Testing the harmonic approximation for a quartic potential in three dimensions

A particle in three dimensions has H = −∇² + V with V = 9r⁴ + r³ + r²/2 (ħ²/2m = 1). E₀ is its lowest energy with angular momentum ℓ = 1. Let C be the estimate of E₀ from the harmonic approximation at the minimum of V. Prove or refute the claim E₀ ≥ C.

Bounds are rounded outwards (lower ones down, upper ones up), and in the proof C is rounded towards E₀. Gaps and percentages come from the rounded numbers as printed.

Writing ψ = rYf(r), with Y a spherical harmonic, makes f a radial function in 5 dimensions, with ∇²f = f″ + 4f′/r and weight r⁴.

V is least at r = 0, where V ≈ (1/2)r², a 5-dimensional oscillator. So C = 5√(1/2) = 5√2/2 < 3.54.

For real W(r), integrating ‖f′ + Wf‖² by parts gives H = A†A + U, with A = d/dr + W and U = V + div W − W², where div W = W′ + 4W/r (it is enough to treat f that vanish near r = 0). As A†A ≥ 0, E₀ ≥ inf U, and a number lies under U if the difference can be written with no negative term. With W = ar, U = 9r⁴ + r³ + (1/2 − a²)r² + 5a, and inf U is largest near a = 3.72. For W = 7r/2,
  div W = 35/2 and W² = 49r²/4
  U = 9r⁴ + r³ − 47r²/4 + 35/2
  U − 113/8 = 9r⁴ + r³ − 47r²/4 + 27/8 = (r − 3/4)²(9r² + 29r/2 + 15/16) + 4(r − 27/32)² ≥ 0
so E₀ ≥ 113/8 > 14.12. That exceeds C, so the claim is true here.

Upper bound. The mean energy of any trial state is at least E₀. The state f = e^(−a²r²/2) has ⟨rⁿ⁺²⟩/⟨rⁿ⟩ = (n + 5)/(2a²) and ⟨r⟩ = 8/(3√π·a), and kinetic energy 5a²/2. So ⟨H⟩ = 5a²/2 + 315/(4a⁴) + 8/(√π·a³) + 5/(4a²), which has a minimum near a = 2.03, and a = 2 gives E₀ ≤ 10 + 315/64 + 1/√π + 5/16 = 975/64 + 1/√π < 15.80.

So 14.12 ≤ E₀ ≤ 15.80, a gap of 11% of the height above the bottom of the well. Numerically (uncertified) E₀ ≈ 15.659. On the same scale the lower bound misses it by 9.8%, and the upper by 0.90%. C ≈ 3.536 lies below the numerical E₀ by 77% of that scale.